First hole band in a continuum model of twisted bilayer WSe₂ at 2°

Take a moiré period of 9.5 nm and a mass of 0.43 mₑ, rounded so that a wave p = (h, j), in reciprocal vectors 60° apart, costs 52|p|² = 52(h² + hj + j²) meV. Summing over g = (1, 0), (−1, 1), (0, −1), and with illustrative couplings, one valley's holes see −10 Σ cos(g·r + 50°) in layer 1 and −10 Σ cos(g·r − 50°) in layer 2. Tunnelling out of layer 2 multiplies by −24 Σ exp(iq·r), over q = (−1/3, −1/3), (2/3, −1/3), (−1/3, 2/3). Bloch vector k has p = k + G + K in layer 1 and k + G − K in layer 2, with K = (1/3, 1/3). G is any reciprocal vector. With bands E₁(k) ≤ E₂(k) ≤ …, bound the first one's width W and the gap Δ = min E₂ − max E₁, and test whether the band is topological.

Bounds not marked as approximate are rounded outwards (lower ones down, upper ones up), scaled squared distances up and margins down. Percentages and bounds on W and Δ come from the printed numbers.

The potential is at least −19.3 and the tunnelling at most 72 in norm, so H ≥ 52|p|² − 91.3. Using that on the waves beyond a cutoff, in the Schur complement, gives a lower matrix to set against Ritz's. At Γ and ±K, combine each wave with its turns by 120°, which takes (1, 0) to (−1, 1), and by 240°, weighted by 1, ωᵐ and ω²ᵐ, with ω = exp(2πi/3). H conserves this rotation index m, and the waves with |p|² ≤ 1/3 give these small matrices:

k | m | layer: diagonal entry | size of coupling | lowest level ≤ | with more waves
Γ | 0 | 1: 52/3 − 10 cos 50° ≈ 10.91; 2: 52/3 − 10 cos 50° ≈ 10.91 | 48 | −37.09 | [−46.88, −46.87]
Γ | 1 | 1: 52/3 − 10 cos 170° ≈ 27.181; 2: 52/3 − 10 cos 170° ≈ 27.181 | 24 | 3.19 | [−13.71, −13.70]
Γ | 2 | 1: 52/3 − 10 cos 290° ≈ 13.913; 2: 52/3 − 10 cos 290° ≈ 13.913 | 24 | −10.08 | [−17.47, −17.46]
K | 0 | 1: 52/3 − 10 cos 50° ≈ 10.91; 2: 0 | 24√3 | −36.47 | [−49.07, −49.06]
K | 1 | 1: 52/3 − 10 cos 290° ≈ 13.913 | – | 13.92 | [−10.01, −10.00]
K | 2 | 1: 52/3 − 10 cos 170° ≈ 27.181 | – | 27.19 | [−7.38, −7.37]

Inversion with the layers swapped gives −K the levels of K, with the same m. In the whole zone |k| ≤ 1/√3, and one lower matrix serves for all levels below −9 if the omitted waves lie higher:

waves | omitted waves at least | upper − lower for E₁ and E₂ at the corners
24 | 52(√(13/3) − 1/√3)² − 91.3 ≈ 26 | up to about 6.7
42 | 52(√(19/3) − 1/√3)² − 91.3 ≈ 104 | up to about 0.14
72 | 52(√(31/3) − 1/√3)² − 91.3 ≈ 270 | up to about 0.00053

The symmetry k → −k, the rotations and a mirror with complex conjugation leave 1/12 of the zone, a triangle with corners Γ = (0, 0), M = (1/2, 0) and K = (1/3, 1/3). Cut it into cells, and let μ ≤ E₁ be the lower matrix's least eigenvalue. For any point c, μ − 52|k − c|² is concave in k, so its least value at the corners bounds the whole cell. With rounded entries, four triangles give E₁ ≥ −50.12:

corners | μ there | c | 52 × squared distance to c | least difference
Γ, (1/4, 0), (1/6, 1/6) | −46.88, −47.93, −48.17 | (0.11, 0.1) | 1.73, 0.82, 0.60 | −48.77
(1/6, 1/6), (1/3, 1/12), K | −48.17, −48.63, −49.07 | (0.29, 0.25) | 1.69, 1.17, 0.65 | −49.86
(1/4, 0), M, (1/6, 1/6) | −47.93, −48.85, −48.17 | (0.36, 0.07) | 1.29, 0.77, 1.46 | −49.63
(1/3, 1/12), M, K | −48.63, −48.85, −49.07 | (0.41, 0.18) | 1.18, 1.27, 0.92 | −50.12

From above, freeze each cell's lowest state at its centre. Its energy is convex in k, so the corners prove E₁ ≤ −45.74:

corners | frozen state's energy there
Γ, (1/4, 0), (1/12, 1/12) | −45.74, −46.93, −47.13
(1/12, 1/12), (1/4, 0), (1/6, 1/6) | −46.88, −47.47, −47.77
(1/6, 1/6), M, K | −47.00, −47.39, −47.80
(1/4, 0), M, (1/6, 1/6) | −47.48, −47.62, −47.24

E₂ is bounded from below like E₁, after adding to the lower matrix a large multiple of the projector on the centre's lowest state, which has rank one. Conversely, E₁ ≤ −49.0692 at K, E₁ ≥ −46.8733 at Γ and E₂ ≤ −17.4645 at Γ, so Δ ≤ 29.4088 and W ≥ 2.1959. The slack is the distance to that, as a share of it. Now bisect the worst cell repeatedly, each half keeping its parent's bound if that is better. Here the corner values and distances aren't rounded.

triangles, at most | min E₁ ≥ | max E₁ ≤ | min E₂ ≥ | W ≤ | slack | time
4 | −50.05 | −45.74 | −18.11 | 4.31 | 96% | 0.2 s
16 | −49.120 | −46.872 | −17.465 | 2.248 | 2.4% | 0.7 s
64 | −49.0694 | −46.8721 | −17.4647 | 2.1973 | 0.064% | 1.5 s

So 2.1959 ≤ W ≤ 2.1973 and 29.4074 ≤ Δ ≤ 29.4088 meV. The band is isolated, with Δ/W ≥ 13, and has m = 0, 0 and 0 at Γ, K and −K. Up to sign, their sum is the Chern number modulo 3, so that is a multiple of 3, perhaps zero.

As the phase varies from its 50°, these are the lowest state's m and the least margin by which it lies below the next:

phase | Γ | K | −K
10° | 0, by 36 | 0, by 44 | 0, by 44
40° | 0, by 31 | 0, by 40 | 0, by 40
70° | 0, by 23 | 0, by 34 | 0, by 34
100° | 0, by 15 | 0, by 28 | 0, by 28
130° | 0, by 8.6 | 0, by 23 | 0, by 23
160° | 0, by 6.2 | 0, by 23 | 0, by 23